Weighted clusters for the spin-1/2 Heisenberg model on a six-coordinated trigonal net, J = (1, 1, 0.5)

Spins 1/2 sit on an infinite six-coordinated trigonal net. Its 3D cell has three sites (A1 to A3), and A2(0,1,0) is A2 shifted by (0,1,0) cells. Each cell's nine bonds form three symmetry classes:
class 1, J₁ = 1: A1–A2, A1–A3, A2–A3 (making triangles)
class 2, J₂ = 1: A1–A2(0,1,0), A1–A3(1,1,1), A2–A3(1,0,0) (making chains)
class 3, J₃ = 0.5: A1–A1(0,0,1), A2–A2(0,0,1), A3–A3(0,0,1) (making chains)
H = Σ J Sᵢ·Sⱼ counts each bond once, with ħ = 1. Bound the ground-state energy per site, e.

Bounds are rounded outwards (lower ones down, upper ones up), and a tiny safety margin can shift even round values. Unless stated otherwise, gaps and percentages come from the printed numbers.

Let c₁, c₂, c₃ be the means of ⟨S·S⟩ over each class. Then e = c₁ + c₂ + 0.5 c₃. Adding angular momenta shows 2c₁ + 2c₂ ≥ −3/2 on a four-arm star (A1, A2, A3, A2(0,1,0), A3(1,1,1)) and 2c₁ + 2c₂ + 2c₃ ≥ −2 on a six-arm star (A1, A2, A3, A1(0,0,1), A1(0,0,−1), A2(0,1,0), A3(1,1,1)). Multiplying by 0.25 and 0.25 and summing gives e ≥ −0.8750.

Any state bounds e from above. These repeat a unit along the given cell vectors, perhaps with commuting or disjoint gates on top, so that interval arithmetic can evaluate them on the infinite lattice.
optimized unit | repeated by | e ≤
21 unentangled spins | (1,1,3) (1,0,−2) (0,1,−2) | −0.4848
21 spins with 63 commuting gates exp(−iθSᶻSᶻ), one a bond, in local axes | (1,1,3) (1,0,−2) (0,1,−2) | −0.6067
one 15-site and one 6-site cluster | (1,1,3) (1,0,−2) (0,1,−2) | −0.5533
one 15-site cluster joined by three 4-site and one 3-site gate | (1,1,−1) (1,0,2) (0,1,2) | −0.6060

For Anderson's cluster bound, spread one cell's total couplings, 3 for c₁, 3 for c₂ and 1.5 for c₃, over the matching terms in a cluster, to make an operator W. Averaged over its symmetry copies, ⟨W⟩ = 3e in the ground state, so e ≥ λ/3 for its lowest eigenvalue λ. The weights can be tuned, and other terms added with weights that cancel over equivalent places, since neither changes that average. These are four of 34 clusters tried with tuned weights, each the best trade-off of bound and simplicity in its size range, except IV, picked as a weaker contrast:
I, A1 with four of its six neighbours and two further sites: A1, A2, A3, A2(0,1,0), A3(1,1,1), A2(0,1,1), A3(1,1,0)
II, A1 with its six neighbours and two further sites: A1, A2, A3, A1(0,0,1), A1(0,0,−1), A2(0,1,0), A3(1,1,1), A2(0,1,1), A3(1,1,0)
III, a square with nine of its 15 neighbours: A1, A1(0,0,1), A2(0,1,1), A2(0,1,0), A3(1,1,1), A3(1,1,0), A3(1,1,2), A1(0,0,−1), A2(0,1,2), A3, A3(0,1,1), A2, A1(0,1,1)
IV, A1 with its six neighbours and six further sites: A1, A2, A3, A1(0,0,1), A1(0,0,−1), A2(0,1,0), A3(1,1,1), A2(0,1,1), A3(1,1,0), A2(0,0,1), A3(0,0,−1), A2(−1,0,0), A3(1,0,0)

The table has certified lower bounds on e, with the number of free weights in brackets. The gap is from a row's best bound to the best trial state's energy, relative to that energy's magnitude, 0.6067.
cluster | sites | bonds by class | equal weights | tuned weights | added pair terms | added four-site terms | gap | seconds
I | 7 | 3+4+2 | −0.8751 | −0.8301 (2) | −0.8241 (3) | none free | 36% | <0.1
II | 9 | 3+6+4 | −0.8431 | −0.7301 (4) | −0.7291 (7) | −0.7289 (25) | 20% | 0.4
III | 13 | 6+8+6 | −0.8307 | −0.7209 (7) | −0.7096 (20) | not run | 17% | 2
IV | 13 | 5+8+6 | −0.9026 | −0.7302 (7) | −0.7179 (19) | not run | 18% | 3
On III, tuned weights close 49% of the gap from −0.8307 and added pair terms 5.0%.

Number the sites of III from 1 to 13. Each row's terms share its weight evenly.
for | terms | equal weight | mean in a ground state of that W | tuned weight
c₁ | 1–10, 3–11 | 1 | 0.000 | 1.197
c₁ | 1–12, 3–13 | 1 | 0.000 | 1.199
c₁ | 10–12, 11–13 | 1 | −0.750 | 0.604
c₂ | 1–4, 2–3 | 0.75 | −0.419 | 1.273
c₂ | 1–5, 3–5 | 0.75 | −0.386 | 1.443
c₂ | 2–7, 4–6 | 0.75 | −0.405 | 0.221
c₂ | 6–8, 7–9 | 0.75 | −0.511 | 0.063
c₃ | 1–2, 3–4 | 0.5 | −0.287 | 0.729
c₃ | 1–8, 3–9 | 0.5 | −0.337 | 0.705
c₃ | 5–6, 5–7 | 0.5 | −0.278 | 0.066
Equal weights let c₁ be −0.750 on 10–12 but 0.000 on the equivalent 1–10. Tuning gives these two terms the weights 0.30 and 0.60, and both means become −0.197 in a mixture of the tuned W's lowest states. For total Sᶻ = 1/2, 3/2, 5/2, 7/2, 9/2, W's lowest levels are −2.1629, −2.1626, −2.1626, −2.0756, −1.9673, and no other sector goes below the least of them. With these rounded weights, interval Cholesky factorization proves W ≥ −2.1629, so e ≥ −0.7210. The table's −0.7209 comes from a separate certificate, with the weights tuned to seven decimals.

That optimum still tells apart operators that the lattice makes equivalent. Added terms equalize the sets (a), (b) and (c) in turn, each the best of up to four tried, using six of the 13 further free weights.
set | added terms | mean just before its turn | weight
(a) | S·S on 1–3 | 0.207 | −1.623
(a) | S·S on 1–6, 3–7 | 0.231 | 0.437
(a) | S·S on 2–5, 4–5 | 0.241 | 0.698
(a) | S·S on 2–9, 4–8 | 0.235 | 0.488
(b) | S·S on 1–7, 3–6 | 0.206 | −0.429
(b) | S·S on 2–4 | 0.220 | 0.089
(b) | S·S on 5–8, 5–9 | 0.217 | 0.34
(c) | S·S on 1–9, 3–8 | −0.203 | 0.065
(c) | S·S on 2–6, 4–7 | −0.232 | −0.065
The ten earlier weights are now 1.213, 1.213, 0.574, 1.474, 1.236, 0.16, 0.13, 0.411, 1.005, 0.084. With this rounding, W ≥ −2.1305, so e ≥ −0.7102, a gain of 0.0108. With unrounded weights, the three steps bring 88%, 9% and 3% of the gain. The table's −0.7096 comes from a separate certificate, with all 20 free weights tuned to seven decimals.

The best lower bound is the table's entry for III with added pair terms, whose certificate isn't printed. So −0.7096 ≤ e ≤ −0.6067, which is 0.1219 to 0.2248 below the unentangled state's −0.4848. Diagonalizing 18 sites with periods (1,1,2) (1,0,−2) (0,1,−2) gives an uncertified −0.6471.
uncertified mean | optimum of cluster III | best trial state | difference × coefficient in e
c₁ | −0.1852 | −0.1566 | 0.0286
c₂ | −0.3875 | −0.3382 | 0.0493
c₃ | −0.2736 | −0.2240 | 0.0248
The last column adds up to 0.1027, which differs from cluster III's gap of 0.1029 owing to rounding.

Retuning cluster III, without added terms, at other values of J₂ gives these bounds, beside its uncertified means:
J₂ | e ≥ | c₁ | c₂ | c₃
0.25 | −0.4678 | −0.22 | −0.24 | −0.37
0.5 | −0.5403 | −0.21 | −0.32 | −0.33
0.75 | −0.6268 | −0.20 | −0.36 | −0.30
1.25 | −0.8196 | −0.19 | −0.40 | −0.26
1.5 | −0.9213 | −0.18 | −0.41 | −0.25
2 | −1.1301 | −0.17 | −0.42 | −0.23
Used as a trial state at another J₂, the original ground state has energy e + (c₂)(J₂ − 1), which can't be below that row's bound. Since e ≤ −0.6067, J₂ = 2 gives c₂ ≥ (−1.1301 + 0.6067)/1 ≥ −0.524 and J₂ = 0.25 gives c₂ ≤ (−0.4678 + 0.6067)/(−0.75) ≤ −0.185.